³⁰P in Elliott's model with spin–orbit coupling and pairing: Casimir bounds

³⁰P is modelled as seven protons and seven neutrons in the sd shell, a finite basis of six oscillator orbitals, outside ¹⁶O. In MeV,
H = −0.02 Q·Q − 2 Σl·s − 0.2 P,
where Q = Σ √(16π/5) r²Y₂ is Elliott's quadrupole operator within the shell (oscillator length 1), Σl·s is the spin–orbit coupling, and P is isovector pairing, which has the eigenvalue 6 on one fully coherent L = S = 0 pair. Bound the ground-state energy E.

Bounds are rounded outwards (lower ones down, upper ones up). Gaps come from the printed numbers.

E is at least the sum of the terms' separate minima, which group theory bounds. Q·Q = 4C − 3L(L + 1) ≤ 4C, with the SU(3) Casimir C = λ² + μ² + λμ + 3λ + 3μ. The orbital symmetry is a Young diagram of 14 boxes, with at most four columns (for the four spin–isospin states). Its greatest C comes from giving its rows to orbitals (n_z, n_x, n_y) in an extreme order, with λ = Σ(n_z − n_x) and μ = Σ(n_x − n_y). For [4 4 4 2],
4·(2,0,0) + 4·(1,1,0) + 4·(0,2,0) + 2·(1,0,1) = (14, 12, 2), so (λ, μ) = (2, 10) and C = 160.
Another order gives 4·(2,0,0) + 4·(1,1,0) + 4·(1,0,1) + 2·(0,2,0) = (16, 8, 4), so (λ, μ) = (8, 4) and C = 148.
The best eight of the 16 diagrams are:
diagram | quanta | (λ, μ) | C | −0.08 C
[4 4 4 2] | (14, 12, 2) | (2, 10) | 160 | −12.8
[4 4 4 1 1] | 4·(2,0,0) + 4·(1,1,0) + 4·(0,2,0) + (1,0,1) + (0,1,1) = (13, 13, 2) | (0, 11) | 154 | −12.32
[4 4 3 3] | 4·(2,0,0) + 4·(1,1,0) + 3·(1,0,1) + 3·(0,2,0) = (15, 10, 3) | (5, 7) | 145 | −11.6
[4 4 3 2 1] | 4·(2,0,0) + 4·(1,1,0) + 3·(0,2,0) + 2·(1,0,1) + (0,1,1) = (14, 11, 3) | (3, 8) | 130 | −10.4
[4 4 2 2 2] | 4·(2,0,0) + 4·(1,1,0) + 2·(1,0,1) + 2·(0,2,0) + 2·(0,1,1) = (14, 10, 4) | (4, 6) | 106 | −8.48
[4 3 3 3 1] | 4·(2,0,0) + 3·(1,1,0) + 3·(1,0,1) + 3·(0,2,0) + (0,1,1) = (14, 10, 4) | (4, 6) | 106 | −8.48
[4 4 3 1 1 1] | 4·(2,0,0) + 4·(1,1,0) + 3·(1,0,1) + (0,2,0) + (0,1,1) + (0,0,2) = (15, 7, 6) | (8, 1) | 100 | −8
[4 3 3 2 2] | 4·(2,0,0) + 3·(1,1,0) + 3·(0,2,0) + 2·(1,0,1) + 2·(0,1,1) = (13, 11, 4) | (2, 7) | 94 | −7.52

Next, l·s is 1 in d5/2, 0 in s1/2 and −3/2 in d3/2. Filling in that order with protons and with neutrons, Σl·s ≤ 2·[6·1 + 1·0] = 12. The SO(5) quasi-spin Casimir gives P = (14 − v)(16 − v)/8 + [t(t + 1) − T(T + 1)]/2, when v nucleons of isospin t are unpaired. For T ≥ 0, its greatest values are 27 at (v, t, T) = (0, 0, 1), 22 at (0, 0, 3), 21 at (2, 0, 0), 21 at (2, 1, 1) and 19 at (2, 1, 2). Together, E ≥ −12.8 − 2·12 − 0.2·27 = −42.2 MeV.

The density-matrix conditions DQG (⟨O†O⟩ ≥ 0 for O quadratic in the nucleon operators) and T1, T2 (⟨O†O + OO†⟩ ≥ 0 for cubic O) treat the terms together. The caps Q·Q ≤ 640, Σl·s ≤ 12 and P ≤ 27 can be added to them. Gaps to the best upper bound are shares of the quadrupole energy's cap, 12.8 MeV, and the relaxations' means are uncertified.
method | bound | gap | ⟨Q·Q⟩ | ⟨Σl·s⟩ | ⟨P⟩ | time
separate minima | ≥ −42.20 | 101% | – | – | – | –
DQG | ≥ −31.00 | 14% | 407.84 | 9.46 | 19.61 | 50 ms
DQG, caps | ≥ −31.00 | 14% | 407.84 | 9.46 | 19.61 | 80 ms
DQG, T1, T2 | ≥ −29.83 | 4.7% | 296.85 | 10.26 | 16.85 | 0.8 s
DQG, T1, T2, caps | ≥ −29.83 | 4.7% | 296.85 | 10.26 | 16.85 | 0.7 s
Hartree–Fock | ≤ −28.20 | – | 116.60 | 11.99 | 9.49 | 0.1 s
diagonalization | ≤ −29.23 | – | 197.79 | 11.30 | 13.35 | 7 s

With T1 and T2, the caps add nothing to these digits. In the best trial state, the terms fall short of their caps by 0.02·(640 − 197.79) ≈ 8.84 MeV (Q·Q), 2·(12 − 11.30) ≈ 1.40 MeV (Σl·s) and 0.2·(27 − 13.35) ≈ 2.73 MeV (P). In all, −29.83 ≤ E ≤ −29.23 MeV, with the lower bound from the row for DQG, T1 and T2, whose own certificate isn't printed.